Model of an ion on its carrier and first blue sideband: lowest level of a sector

A doublet (σz = ±1, σ₊ = σ₋† = |↑⟩⟨↓|) couples to an untruncated oscillator a. In units of a's quantum,
H = a†a + 2.5σz + 1.5(σ₊ + σ₋) + 0.6(a†σ₊ + aσ₋).
Enclose the lowest energy E among the states that H connects to |0,↑⟩ (no quanta).

Bounds are rounded outwards (lower ones down, upper ones up). Gaps, misses and percentage errors come from the printed numbers.

aσ₋ annihilates |0,↑⟩, and σ₋ and a†σ₊ alternately generate |0,↑⟩, |0,↓⟩, |1,↑⟩, |1,↓⟩, |2,↑⟩, …. In this chain d(n) = ⟨n|H|n⟩ and β(n) = ⟨n−1|H|n⟩², counting sites from 0.
|j,↑⟩: d(2j) = j + 2.5, β(2j) = 0.36j.
|j,↓⟩: d(2j+1) = j − 2.5, β(2j+1) = 2.25.
Thus d = 2.5, −2.5, 3.5, −1.5, 4.5, −0.5, 5.5, 0.5, … and β = 0, 2.25, 0.36, 2.25, 0.72, 2.25, 1.08, 2.25, ….

For any weight q > 0, a link can lower the energy by at most qψ(n)² + (β/q)ψ(n−1)², by a completed square. So H ≥ diag R, with R(n) = d(n) − q(n) − β(n+1)/q(n+1) and q(0) = 0. The weights q(2j) = j and q(2j+1) = 0.4 give
R(2j) = j + 2.5 − j − 5.625 = −3.125,
R(2j+1) = j − 2.5 − 0.4 − 0.36 = j − 3.26.
So R = −3.125, −3.26, −3.125, −2.26, −3.125, … and E ≥ R(1) = −3.26.

Now keep sites 0 to 5 exact. For the tail, q(2j) = 0.9j and q(2j+1) = 0.9 give
R(2j) = j + 2.5 − 0.9j − 2.5 = 0.1j,
R(2j+1) = j − 2.5 − 0.9 − 0.4 = j − 3.8.
Beyond site 5, R(n) ≥ R(7) = −0.8 ≥ x = −2.986, so there the pivots of H − x, eliminated inwards by p(n) = d(n) − x − β(n+1)/p(n+1), are at least q(n). From q(6) = 2.7, rounding down:
p(5): 2.486 − 1.08/2.7 → 2.086
p(4): 7.486 − 2.25/2.086 → 6.407
p(3): 1.486 − 0.72/6.407 → 1.373
p(2): 6.486 − 2.25/1.373 → 4.847
p(1): 0.486 − 0.36/4.847 → 0.411
p(0): 5.486 − 2.25/0.411 → 0.011
All are positive, so E ≥ −2.986. The state ψ = (14, −50, 6, −7, 1, −1) has Σψ² = 2783 and Σdψ² = 490 − 6250 + 126 − 73.5 + 4.5 − 0.5 = −5703.5, and the links subtract 2(700√2.25 + 300√0.36 + 42√2.25 + 7√0.72 + 1√2.25) ≥ 2600.8, so ⟨H⟩ ≤ (−5703.5 − 2600.8)/2783 ≤ −2.983.

The coupling lowers the level by S = d(1) − E ≈ 0.485. Each row is a separate certificate, whose pivots keep more digits than the worked ones.
last site kept | lower (pivots) | upper (chain cut there) | gap/S | time
1 | −3.29 | −2.91 | 0.78 | 2 ms
2 | −3.000 | −2.967 | 0.068 | 2 ms
3 | −2.9911 | −2.9828 | 0.017 | 2 ms
5 | −2.984551 | −2.984501 | 1.0e-4 | 2 ms
6 | −2.9845209 | −2.9845146 | 1.3e-5 | 2 ms
8 | −2.984515944 | −2.984515920 | 4.9e-8 | 2 ms

The bound −3.26 misses by 57% of S, of which 10% is ⟨R⟩ − R(1) and 90% the dropped squares. Uncertified, ⟨a†a⟩ ≈ 0.0311 and ⟨σz⟩ ≈ −0.837.

Second-order perturbation theory about site 1 gives −2.5 − 2.25/5 − 0.36/6 ≈ −3.010, which is too low by 5.3% of S.

With the couplings scaled by λ, new round weights, and the miss and S taken from each row's upper bound:
λ | bound from the least R | E | its miss/S
0.25 | −2.5850 | [−2.5318, −2.5317] | 168%
0.5 | −2.7150 | [−2.6258, −2.6257] | 71%
1.5 | −4.210 | [−3.534, −3.533] | 66%
2 | −5.140 | [−4.227, −4.226] | 53%
3 | −7.99 | [−5.93, −5.92] | 61%